Lower bounds from spin-reflection positivity for an acyclic C₁₀H₁₂ hydrocarbon in the Hubbard model

The molecule is C₁₀H₁₂, with the SMILES C=CC=CC(C=C)=CC=C. Its 10 carbons, numbered in that order, have one π orbital each, and the nine bonds are 1–2–…–7, 8–9–10 and 5–8. The Hamiltonian is H = −Σ tᵢⱼhᵢⱼ + U Σ nᵢ↑nᵢ↓, where hᵢⱼ = Σσ (c†ᵢσ cⱼσ + h.c.) hops along a bond. The hopping tᵢⱼ is 0.9 on 2–3, 4–5, 5–6 and 8–9, and 1.1 on the other bonds, with U = 8.

E(M) is the lowest energy of this finite lattice model with 10 π electrons and Sᶻ = M, that is, with total spin at least M. We certify these energies and the spin gap.

Bounds are rounded outwards (lower ones down, upper ones up), unless marked ≈. Differences and percentages come from the printed numbers, and errors marked < are rounded up.

Atoms 1, 3, 5, 7 and 9 form one sublattice, against five in the other, and we start from half the difference, M = 0. Exchange particles and holes for the down spins, with a sign on one sublattice. A state becomes a 252×252 matrix W, indexed by the occupations a of five up electrons and b of five down holes. H acts as L(W) = TW + WT + D∘W, where T is the spinless hopping, ∘ multiplies entries, and D(a, b) = 40 − 8a·b. The cross term is minus a Gram matrix.

Replacing a Hermitian W by |W| can't raise that term and changes no other, so some lowest state has W₀ ⪰ 0 (Lieb). If W ≻ 0 and L(W) ⪰ eW, then E(0) tr(W₀W) = tr(W₀L(W)) ≥ e tr(W₀W). This matrix form of Barta's bound needs only 252×252 factorizations for 63,504 amplitudes. The Hückel levels are ±2.040, ±1.576, ±1.295, ±0.880 and ±0.440. W = 1 has L(W) = 2T, so the lowest five give e ≈ 2×(−6.231) = −12.462. The best determinant found gives −2.28936 and a converged Lanczos vector −3.33408. Errors below are measured from the latter, as shares of the correlation energy between the two, 1.04472.

The matrix exp(−βT) is a projected spin-density-wave state, and multiplying its entries by exp(−gD), a Gutzwiller factor, keeps it positive. With tr W² = 1 and δ = 10⁻⁷ added to the diagonal, the largest e and the Rayleigh quotient bracket E(0) (a dash is below −100):

β | g = 0 | g = 0.05 | g = 0.1 | g = 0.2 | g = 0.3
0.1 | [−8.2, −1.6] | [−9.4, −1.1] | [−10.4, −0.8] | [−11.5, −0.4] | [−12.1, −0.1]
0.2 | [−4.8, −2.42] | [−6.9, −2.0] | [−8.5, −1.5] | [−10.6, −0.7] | [−11.6, −0.3]
0.3 | [−11.2, −2.46] | [−4.9, −2.47] | [−6.9, −2.0] | [−9.7, −1.1] | [−11.2, −0.5]
0.5 | [−44, −1.1] | [−10.8, −2.56] | [−4.5, −2.64] | [−8.2, −1.6] | [−10.4, −0.8]
1 | [–, 3.3] | [−36, −0.8] | [−10.5, −2.69] | [−6.4, −2.54] | [−9.2, −1.4]
2 | [–, 6.7] | [−60, 1.3] | [−21, −1.8] | [−8.5, −2.88] | [−8.8, −1.7]

The best lower bound here, at β = 0.5 and g = 0.1, errs by 112%, and the best upper bound, at β = 2 and g = 0.2, by 43%. Lanczos vectors grown from W = 1 needn't be positive, so δ is tuned for their lower bounds.

steps | least eigenvalue of W | δ | E(0) ≥ | error | E(0) ≤ | error
4 | 0.001 | 0.03 | −4.76 | 136% | −2.587 | 72%
8 | −0.03 | 0.1 | −6.23 | 277% | −3.101 | 22%
12 | −0.01 | 0.1 | −8.20 | 466% | −3.294 | 3.8%
16 | −0.006 | 0.03 | −8.05 | 451% | −3.3281 | 0.57%
24 | −5×10⁻⁴ | 0.003 | −6.01 | 256% | −3.33400 | 0.0077%
32 | −2×10⁻⁵ | 10⁻⁴ | −4.01 | 65% | −3.33408 | <0.0010%

After 111 Lanczos steps, W's eigenvalues begin 0.469, 0.339, 0.287, 0.265 and 0.243. With δ = 10⁻⁹ it proves −3.33411 ≤ E(0) ≤ −3.33408, in 0.7 s. Other sectors go the same way.

M | size of W | free electrons | E(M) ≥ | E(M) ≤ | E(M) − E(M − 1)
0 | 252 | −12.462 | −3.3342 | −3.3340 | –
1 | 210 | −11.582 | −3.0092 | −3.0091 | [0.3248, 0.3251]
2 | 120 | −9.822 | −2.5041 | −2.5040 | [0.5050, 0.5052]
3 | 45 | −7.232 | −1.8278 | −1.8277 | [0.6762, 0.6764]
4 | 10 | −4.080 | −1.0273 | −1.0272 | [0.8004, 0.8006]
5 | 1 | 0.000 | 0.0000 | 0.0000 | [1.0272, 1.0273]

So the ground state is a singlet, and the lowest state of higher spin is 0.3248 to 0.3251 above it, against 0.880 for free electrons.